Ground-state bootstrap of coupled anharmonic modes

On the whole of ℝ³, with ħ = 1, H = ½(p_x² + p_y² + p_z²) + V and
  V = x² + 0.25x⁴ + 0.25y⁴ + 0.1z⁴ + 0.5x²y − 0.25xyz² − 0.5yz.
Bound the ground energy E₀ on both sides.

Bounds, including derived ones, are rounded outwards (lower ones down, upper ones up). Widths and growth factors come from the printed numbers, and keep two significant digits.

The partial derivatives of V are
  V_x = x³ − 0.25yz² + xy + 2x
  V_y = −0.25xz² + y³ + 0.5x² − 0.5z
  V_z = −0.5xyz + 0.4z³ − 0.5y
Stationarity, ⟨[H, O]⟩ = 0, gives
  O = xp_x: ⟨p_x²⟩ = ⟨x⁴⟩ − 0.25⟨xyz²⟩ + ⟨x²y⟩ + 2⟨x²⟩
  O = yp_y: ⟨p_y²⟩ = −0.25⟨xyz²⟩ + ⟨y⁴⟩ + 0.5⟨x²y⟩ − 0.5⟨yz⟩
  O = zp_z: ⟨p_z²⟩ = −0.5⟨xyz²⟩ + 0.4⟨z⁴⟩ − 0.5⟨yz⟩
  O = p_x: ⟨x³⟩ − 0.25⟨yz²⟩ + ⟨xy⟩ + 2⟨x⟩ = 0
  O = p_y: −0.25⟨xz²⟩ + ⟨y³⟩ + 0.5⟨x²⟩ − 0.5⟨z⟩ = 0
So E₀ = ⟨ε⟩, with ε = 0.75x⁴ − 0.75xyz² + 0.75y⁴ + 0.3z⁴ + 1.25x²y + 2x² − yz.

Every state has ⟨O†O⟩ ≥ 0, and the ground state also has ⟨O†[H, O]⟩ ≥ 0, as O cannot lower its energy. For O = ∂_x + W, with a polynomial W, these are ⟨P⟩ ≥ 0 and ⟨N⟩ ≥ 0, where
  P = xV_x + W² − W_x, N = ½V_xx − 2WV_x + 0.5|∇W|², and likewise in the other variables.

From below:
  O = ∂_x − 0.01 + 1.4x − 0.14y − 0.03z + 0.04x² + 0.1xy + 0.02xz + 0.03y² + 0.02yz: P₁ = 1.0016x⁴ + 0.008x³y + 0.0016x³z + 0.0124x²y² + 0.0056x²yz + 0.0004x²z² + 0.006xy³ + 0.0052xy²z − 0.2492xyz² + 0.0009y⁴ + 0.0012y³z + 0.0004y²z² + 0.112x³ + 1.2688x²y + 0.0536x²z + 0.056xy² + 0.0444xyz − 0.0012xz² − 0.0084y³ − 0.0074y²z − 0.0012yz² + 3.9592x² − 0.394xy − 0.0844xz + 0.019y² + 0.008yz + 0.0009z² − 0.108x − 0.0972y − 0.0194z − 1.3999
  O = ∂_y − 0.07 − 0.1x + 0.79y − 0.36z + 0.59x² − 0.06xy − 0.01xz − 0.15y² + 0.01yz + 0.03z²: P₂ = 0.3481x⁴ − 0.0708x³y − 0.0118x³z − 0.1734x²y² + 0.013x²yz + 0.0355x²z² + 0.018xy³ + 0.0018xy²z − 0.2538xyz² − 0.0006xz³ + 1.0225y⁴ − 0.003y³z − 0.0089y²z² + 0.0006yz³ + 0.0009z⁴ − 0.118x³ + 1.4442x²y − 0.4228x²z − 0.0648xy² + 0.0254xyz + 0.0012xz² − 0.237y³ + 0.1238y²z + 0.0402yz² − 0.0216z³ − 0.0726x² − 0.1496xy + 0.0734xz + 0.6451y² − 1.0702yz + 0.1254z² + 0.074x + 0.1894y + 0.0404z − 0.7851
  O = ∂_z − 0.01 − 0.38y + 0.57z + 0.34x² + 0.02xy + 0.04xz − 0.11y² − 0.02yz − 0.01z²: P₃ = 0.1156x⁴ + 0.0136x³y + 0.0272x³z − 0.0744x²y² − 0.012x²yz − 0.0052x²z² − 0.0044xy³ − 0.0096xy²z − 0.502xyz² − 0.0008xz³ + 0.0121y⁴ + 0.0044y³z + 0.0026y²z² + 0.0004yz³ + 0.4001z⁴ − 0.2584x²y + 0.3876x²z − 0.0152xy² − 0.0076xyz + 0.0456xz² + 0.0836y³ − 0.1102y²z − 0.0152yz² − 0.0114z³ − 0.0068x² − 0.0004xy − 0.0008xz + 0.1466y² − 0.9328yz + 0.3251z² − 0.04x + 0.0276y + 0.0086z − 0.5699
  ε − 0.5P₁ − 0.5P₂ − 0.5P₃ = 0.01735x⁴ + 0.0246x³y − 0.0085x³z + 0.1177x²y² − 0.0033x²yz − 0.01535x²z² − 0.0098xy³ + 0.0013xy²z − 0.2475xyz² + 0.0007xz³ + 0.23225y⁴ − 0.0013y³z + 0.00295y²z² − 0.0005yz³ + 0.0995z⁴ + 0.003x³ + 0.0227x²y − 0.0092x²z + 0.012xy² − 0.0311xyz − 0.0228xz² + 0.0809y³ − 0.0031y²z − 0.0119yz² + 0.0165z³ + 0.0601x² + 0.272xy + 0.0059xz − 0.40535y² − 0.0025yz − 0.2257z² + 0.037x − 0.0599y − 0.0148z + 1.37745
This is 1.03 plus a sum of squares, whose exact Gram matrix has size 10.
Hence E₀ ≥ 1.03.

From above:
  O = ∂_x + 2x + 0.2y + 0.1z: N₄ = −4x⁴ − 0.4x³y − 0.2x³z + xyz² + 0.1y²z² + 0.05yz³ − 4x²y − 0.4xy² − 0.2xyz − 6.5x² − 0.8xy − 0.4xz + 0.5y + 3.025
  O = ∂_y + 0.2x + 2.2y − 0.1z: N₅ = 0.1x²z² − 0.4xy³ + 1.1xyz² − 0.05xz³ − 4.4y⁴ + 0.2y³z − 0.2x³ − 2.2x²y + 0.1x²z + 0.2xz + 1.5y² + 2.2yz − 0.1z² + 2.445
  O = ∂_z + 0.1x − 0.1y + 1.5z: N₆ = 0.1x²yz − 0.1xy²z + 1.5xyz² − 0.08xz³ + 0.08yz³ − 1.2z⁴ − 0.15xy − 0.1y² + 1.5yz + 0.6z² + 1.135
  −ε − 0.3N₄ − 0.23N₅ − 0.33N₆ − 0.04V_x − 0.02V_z = 0.45x⁴ + 0.12x³y + 0.06x³z − 0.033x²yz − 0.023x²z² + 0.092xy³ + 0.033xy²z − 0.298xyz² + 0.0379xz³ + 0.262y⁴ − 0.046y³z − 0.03y²z² − 0.0414yz³ + 0.096z⁴ + 0.006x³ + 0.456x²y − 0.023x²z + 0.12xy² + 0.07xyz + 0.01yz² − 0.008z³ − 0.05x² + 0.2495xy + 0.074xz − 0.312y² − 0.001yz − 0.175z² − 0.08x − 0.14y − 1.8444
This is −2.36 plus a sum of squares, whose exact Gram matrix has size 10.
Hence E₀ ≤ 2.36.

Give weight 1 to x, y and z and weight 2 to each momentum. Both conditions, for all O up to a total weight, and stationarity, for products of two such O, form a semidefinite program in the moments. Its least and greatest ⟨H⟩ bound E₀, and its duals are checked exactly. The width between the bounds is relative to the zero-point energy, E₀ − min V ≈ 1.67.

constraints | free moments | lower | upper | width | seconds
⟨V⟩ with position moments only | 34 | −0.2190 | none | — | 0.04
weight 2, without ⟨O†[H, O]⟩ ≥ 0 | 28 | 1.07 | none | — | 0.05
weight 2 (13 operators) | 46 | 1.07 | 2.09 | 0.61 | 0.09
weight 3 (32 operators) | 134 | 1.4455 | 1.503 | 0.034 | 2
weight 4 (71 operators) | 263 | 1.450905 | 1.4522 | 7.8×10⁻⁴ | 25

Trial states give E₀ ≤ 1.500 (Hartree product) and E₀ ≤ 1.450960 (24 oscillator states a variable). The bootstrap's upper bound passes the first at weight 4.

With constraints left out at weight 3, each bound's distance from the opposite end of the best interval, [1.450905, 1.450960], grows by the factor in brackets:

restriction | lower | upper
momenta appear in no product | 1.439 (×2.2) | 1.90 (×8.6)
no O above weight 2 mixes three variables | 1.4438 (×1.3) | 1.507 (×1.1)
⟨O†O⟩ only without momenta | 0.46 (×180) | 1.87 (×8.0)

The same constraints bound other means. The further columns are uncertified.

mean of | certified at weight 3 | a loose optimum at weight 2, without ⟨O†[H, O]⟩ ≥ 0 | Hartree product state
x | [−0.032, −0.018] | −0.050 | −0.011
y | [−0.25, −0.13] | −0.084 | −0.19
z | [−0.23, −0.07] | −0.041 | −0.14
x² | [0.307, 0.321] | 0.38 | 0.31
y² | [0.495, 0.574] | 0.93 | 0.48
z² | [0.66, 0.79] | 1.30 | 0.63
xy | [0.025, 0.044] | 0.12 | 0.0021
yz | [0.16, 0.27] | 0.62 | 0.027
xz | [0.022, 0.045] | 0.10 | 0.0016

The covariance of x and y is in [0.017, 0.042], so they are correlated. The variance of x is at least 0.305, so the dipole sum rule makes its polarizability at least 4 × 0.305² ≥ 0.372. The harmonic approximation min V + ½Σω, with min V ≈ −0.219 and ω ≈ 0.69, 1.34, 1.62, gives 1.606, which is provably too high.